Ground-state bootstrap of two coupled Kerr oscillators with two-photon driving

Bosonic modes a and b have, with no cut-off on the number of quanta,
  H = a†²a² − 4a†a + 2b†²b² + b†b − 3(b†² + b²) − 2(a†b†a + a†ab) + a†b†ab.
Bound its lowest eigenvalue E₀ on both sides.

Bounds, including derived ones, are rounded outwards (lower ones down, upper ones up). Widths, growth factors and percentages come from the printed numbers, and keep two significant digits.

H conserves a†a. Means are taken in a ground state, averaged over all phase rotations that fix H and complex conjugation, so they are real. The equations of motion are
  [a, H] = 2a†a² + b†ab − 2b†a − 2ab − 4a
  [b, H] = a†ab + 4b†b² − 2a†a − 6b† + b
Stationarity, ⟨[O, H]⟩ = 0, gives
  O = b: ⟨a†ab⟩ + 4⟨b†b²⟩ − 2⟨a†a⟩ − 5⟨b⟩ = 0
  O = b²: 2⟨a†ab²⟩ + 8⟨b†b³⟩ − 4⟨a†ab⟩ + 6⟨b²⟩ − 12⟨b†b⟩ − 6 = 0
  O = a†ab: ⟨a†²a²b⟩ + 4⟨a†b†ab²⟩ − 2⟨a†²a²⟩ − 4⟨a†ab⟩ − 2⟨a†a⟩ = 0
No operator lowers the ground energy, so ⟨O†[H, O]⟩ ≥ 0:
  O = a: −2⟨a†²a²⟩ − ⟨a†b†ab⟩ + 4⟨a†ab⟩ + 4⟨a†a⟩ ≥ 0
  O = a†: 2⟨a†²a²⟩ + ⟨a†b†ab⟩ − 4⟨a†ab⟩ + ⟨b†b⟩ − 4⟨b⟩ − 4 ≥ 0
  O = b: −⟨a†b†ab⟩ − 4⟨b†²b²⟩ + 2⟨a†ab⟩ + 6⟨b²⟩ − ⟨b†b⟩ ≥ 0
  O = b†: ⟨a†b†ab⟩ + 4⟨b†²b²⟩ − 2⟨a†ab⟩ + ⟨a†a⟩ − 6⟨b²⟩ + 9⟨b†b⟩ + 1 ≥ 0
  O = a†b: ⟨a†²b†a²b⟩ − 3⟨a†b†²ab²⟩ + 2⟨a†²a²b⟩ − 4⟨a†b†ab²⟩ + 6⟨a†ab²⟩ − 3⟨a†b†ab⟩ − 3⟨b†²b²⟩ + 4⟨a†ab⟩ − 4⟨b†b²⟩ + 6⟨b²⟩ − 5⟨b†b⟩ ≥ 0

A product of two consecutive integers is nonnegative, so it may be subtracted:
  H − 0.00101(a†a − 2)(a†a − 3) − 0.00636(a†a − 3)(a†a − 4) − 0.22(a†a − 4)(a†a − 5) − 0.00198(b†b − 1)(b†b − 2) − 0.0016(b†b − 2)(b†b − 3) − 0.000751(a†a + b†b − 4)(a†a + b†b − 5) − 0.00158(a†a + b†b − 5)(a†a + b†b − 6) − 0.00164(a†a + b†b − 6)(a†a + b†b − 7) = 0.768659a†²a² + 0.992058a†b†ab + 1.992449b†²b² − 2(a†b†a + a†ab) − 2.156312a†a − 3(b†² + b²) + 1.051848b†b − 4.62724
This equals −20.9 + Σ v†Gv, where the positive pivots of G's Gaussian elimination show that it is a sum of squares:
  v = (b†b, a†a, b, b†, 1), G = [1.992449, 0.173029, 2.46, −2.46, −4.34; 0.173029, 0.768659, −0.883, −0.249, −2.0474855; 2.46, −0.883, 4.689399, −3, −2.98; −2.46, −0.249, −3, 3.05, 5.44; −4.34, −2.0474855, −2.98, 5.44, 13.22276], pivots ≈ 2.0, 0.75, 0.056, 0.0075, 0.0037
    v†Gv = 0.768659a†²a² + 0.346058a†b†ab + 1.992449b†²b² − 1.132(a†b†a + a†ab) − 3.326312a†a − 3(b†² + b²) + 1.051848b†b + 16.27276
  v = (ab, a), G = [0.646, −0.868; −0.868, 1.17], pivots ≈ 0.65, 0.0037
    v†Gv = 0.646a†b†ab − 0.868(a†b†a + a†ab) + 1.17a†a
So E₀ ≥ −20.9. With squares only, the optimum has ⟨(a†a − 4)(a†a − 5)⟩ = −0.20, which no whole number of quanta allows. Imposing the sign of such products, near the mean numbers that diagonalization gives for the Kerr modes and their total, closes 97% of its distance from the best upper bound found below.

By themselves, squares O†O with O above degree 2 add nothing, since their leading terms can't cancel. They count in the rows that impose both ⟨O†O⟩ ≥ 0 and ⟨O†[H, O]⟩ ≥ 0, which do not use the products. The table has the least and greatest ⟨H⟩ that the constraints allow, for all O up to a degree, from exactly checked semidefinite duals. The width between them is relative to 3.96, the best upper bound's gain over the best coherent state, whose energy is about −16.844.

constraints | free moments | lower | upper | width | seconds
squares only | 13 | −20.8860 | none | — | 0.05
squares and such products | 13 | −20.8095 | none | — | 0.08
both, degree 2 | 18 | −20.886 | −3.02 | 4.5 | 0.1
both, degree 3 | 31 | −20.886 | −16.03 | 1.2 | 0.3
both, degree 4 | 47 | −20.886 | −20.63 | 0.065 | 1
both, degree 5 | 66 | −20.886 | −20.64 | 0.062 | 4
both, degree 6 | 88 | −20.80690580 | −20.80690578 | 5.1×10⁻⁹ | 14

A trial state with 30 oscillator states a mode gives E₀ ≤ −20.80690578. With constraints left out at degree 5, each bound's distance from the opposite end of the best interval, [−20.80690580, −20.80690578], grows by the factor in brackets:

restriction | lower | upper
O above degree 2 only annihilates | −20.886 (×1.0) | −3.57 (×100)
O above degree 2 has at most one creation operator | −20.886 (×1.0) | −18.22 (×15)
⟨O†[H, O]⟩ ≥ 0 only to degree 4, stationarity kept | −20.886 (×1.0) | −20.64 (×1.0)
⟨O†O⟩ only to degree 4 | −20.886 (×1.0) | −20.64 (×1.0)

With ⟨H⟩ at most the trial state's energy, the constraints bound other means, beside uncertified values.

mean of | certified at degree 5 | an optimum with squares only
a†a | [3.99, 4.57] | 4.28
b†b | [1.779, 1.830] | 1.81
a†²a² | [11.9, 16.3] | 14.07
a†b†ab | [7.1, 8.4] | 7.73

The best coherent state, rounded to a = 1.9 and b = 1.3, gives E₀ ≤ −16.816. On the Fock states |4, 0⟩, |4, 1⟩, |4, 2⟩, |4, 3⟩, |4, 4⟩,
  H = [−4, −8, −3√2, 0, 0; −8, 1, −8√2, −3√6, 0; −3√2, −8√2, 10, −8√3, −6√3; 0, −3√6, −8√3, 23, −16; 0, 0, −6√3, −16, 40],
and the vector (0.77, 1, 0.88, 0.58, 0.31) gives E₀ ≤ −19.3. The ratio ⟨a†²a²⟩/⟨a†a⟩² is in [0.56, 1.03], which doesn't decide between bunching and antibunching.